Ground-state phase diagram of the Ising model on the kagome bilayer

The infinite kagome bilayer consists of the integer points (x, y, z) with z = 0 or 1, and x and y not both even, with metric R² = x² + xy + y² + z². Each site has a spin σ = ±1, and H = Σ J σᵢσⱼ, counting each pair once, with couplings labelled by symmetry class.

class | R² | example | pairs per site
1 | 1 | (1,0,0) to (0,1,0), Δz = 0 | 2
1′ | 1 | (1,0,0) to (1,0,1), Δz = ±1 | 1/2
3 | 3 | (−1,0,0) to (0,1,0) | 2
4 | 4 | (−1,0,0) to (0,1,1), Δz = ±1 | 2

Bound the ground-state energy per site, E₀, for all real J₁, J₁′, J₃ and J₄.

With spatial averages C = ⟨σᵢσⱼ⟩, the energy per site is E = 2J₁C₁ + (1/2)J₁′C₁′ + 2J₃C₃ + 2J₄C₄. An inequality that holds in every state of a small cluster can be averaged over all the cluster's symmetry images. That makes it a linear constraint on these moments in any configuration, periodic or not. Below, a, b, c, … are the values on a cluster's sites, in order, and brackets give the classes of their pairs.

On the triangle a (1,0,0), b (−1,1,0), c (0,1,0) [ac, bc in class 1; ab in 3], ⟨(a+b−c)²⟩ = 3 − 4C₁ + 2C₃ ≥ 1, as the sum is odd, so L₁ = 1 − 2C₁ + C₃ ≥ 0.
On the right triangle a (0,−1,0), b (1,0,0), c (1,0,1) [bc in 1′; ab in 3; ac in 4], (a−b+c)² ≥ 1 gives L₂ = 1 − C₁′ − C₃ + C₄ ≥ 0.
On (−1,0,0), (0,1,0), (1,−1,1) [ab in 3; ac, bc in 4], (a+b−c)² ≥ 1 gives L₃ = 1 + C₃ − 2C₄ ≥ 0.
On the sites of L₃, (a+b+c)² ≥ 1 gives L₄ = 1 + C₃ + 2C₄ ≥ 0.
On (1,−1,0), (−1,0,0), (0,1,0) [all pairs in class 3], (a+b+c)² ≥ 1 gives L₅ = 1 + 3C₃ ≥ 0.
On the sites of L₂, (b+c−a)² ≥ 1 gives L₆ = 1 + C₁′ − C₃ − C₄ ≥ 0.
On (1,0,0), (0,1,0), (1,1,0) [all pairs in class 1], (a+b+c)² ≥ 1 gives L₇ = 1 + 3C₁ ≥ 0.
On a (1,−1,0), b (−1,0,0), c (0,1,0), d (−1,0,1), e (0,1,1) [bd, ce in 1′; ab, ac, bc, de in 3; ad, ae, be, cd in 4], ⟨(a+b+c−d−e)²⟩ = 5 − 4C₁′ + 8C₃ − 8C₄ ≥ 1, so L₈ = 1 − C₁′ + 2C₃ − 2C₄ ≥ 0.
On the sites of L₈, ⟨(a+b+c+d+e)²⟩ = 5 + 4C₁′ + 8C₃ + 8C₄ ≥ 1, so L₉ = 1 + C₁′ + 2C₃ + 2C₄ ≥ 0.

These enclose a polytope with 12 vertices. As E is linear, its least value at a vertex bounds E₀ from below.

vertex | k with Lₖ = 0 | C₁ | C₁′ | C₃ | C₄ | E
I | 1, 2, 3, 6, 8 | 1 | 1 | 1 | 1 | (4J₁ + J₁′ + 4J₃ + 4J₄)/2
II | 1, 2, 4, 6, 9 | 1 | −1 | 1 | −1 | (4J₁ − J₁′ + 4J₃ − 4J₄)/2
III | 2, 4, 5, 7, 8 | −1/3 | 1 | −1/3 | −1/3 | (3J₁′ − 4J₁ − 4J₃ − 4J₄)/6
IV | 4, 5, 7, 9 | −1/3 | 1/3 | −1/3 | −1/3 | (J₁′ − 4J₁ − 4J₃ − 4J₄)/6
V | 3, 5, 7, 8 | −1/3 | −1/3 | −1/3 | 1/3 | (4J₄ − 4J₁ − J₁′ − 4J₃)/6
VI | 3, 5, 6, 7, 9 | −1/3 | −1 | −1/3 | 1/3 | (4J₄ − 4J₁ − 3J₁′ − 4J₃)/6
VII | 1, 2, 4, 5, 8 | 1/3 | 1 | −1/3 | −1/3 | (4J₁ + 3J₁′ − 4J₃ − 4J₄)/6
VIII | 1, 4, 5, 9 | 1/3 | 1/3 | −1/3 | −1/3 | (4J₁ + J₁′ − 4J₃ − 4J₄)/6
IX | 1, 3, 5, 8 | 1/3 | −1/3 | −1/3 | 1/3 | (4J₁ − J₁′ − 4J₃ + 4J₄)/6
X | 1, 3, 5, 6, 9 | 1/3 | −1 | −1/3 | 1/3 | (4J₁ − 3J₁′ − 4J₃ + 4J₄)/6
XI | 2, 3, 6, 7, 8 | −1/3 | 1 | 1 | 1 | (3J₁′ + 12J₃ + 12J₄ − 4J₁)/6
XII | 2, 4, 6, 7, 9 | −1/3 | −1 | 1 | −1 | (12J₃ − 4J₁ − 3J₁′ − 12J₄)/6

Periodic structures realize these:
I: σ = +1 everywhere.
II: σ = −1 only where z ≡ 0 mod 2 (6-site cell).
III: σ = +1 only where y ≡ 0 mod 2 (6-site cell).
IV: σ = −1 only at (0,1,0), (1,1,0), (1,1,1), with periods (2,0,0), (0,2,0) (6-site cell).
V: σ = +1 only at (0,1,0), (1,0,1), with periods (2,0,0), (0,2,0) (6-site cell).
VI: σ = −1 only where x + y + z ≡ 1 mod 2 (6-site cell).
VII: σ = +1 only where y ≡ 1 mod 4 (12-site cell).
VIII: σ = −1 only where y − z ≡ 0, 1 mod 4 (12-site cell).
IX: σ = −1 only where y − z ≡ 0, 3 mod 4 (12-site cell).
X: σ = −1 only where 2y + z ≡ 0, 2, 4, 7 mod 8 (12-site cell).
XI: σ = −1 only where x − y ≡ 0 mod 3 (18-site cell).
XII: σ = −1 only where 2x − 2y + z ≡ 0, 2, 5 mod 6 (18-site cell).

As all 12 are realized, the bound is always exact. A realized vertex is a ground state wherever no adjacent vertex (in brackets) is lower, for example:
X: 4J₁ + 3J₁′ + 8J₃ + 4J₄ ≥ 0 (I), J₁ + 2J₃ ≥ 2J₄ (II), J₁ ≤ 0 (VI), J₁′ ≥ 2J₄ (VIII), J₁′ ≥ 0 (IX).
XI: J₁ ≥ 0 (I), J₃ + J₄ ≤ 0 (III), J₁′ + 4J₃ + 2J₄ ≤ 0 (V), 3J₁′ + 8J₃ + 4J₄ ≤ 0 (VI), J₁′ + 4J₄ ≤ 0 (XII).
XII: J₁ ≥ 0 (II), 3J₁′ + 4J₄ ≥ 8J₃ (III), J₁′ + 2J₄ ≥ 4J₃ (IV), J₄ ≥ J₃ (VI), J₁′ + 4J₄ ≥ 0 (XI).

The last table starts from the box in which each moment has its own range, and admits the Lₖ by cluster size. It counts the region's vertices and those that a structure realizes. The searches whose results were kept took 0.7 s.

inequalities | vertices | realized | relative volume
none | 16 | 2 | 11.9
up to 3 sites | 12 | 8 | 1.24
up to 5 sites | 12 | 12 | 1.00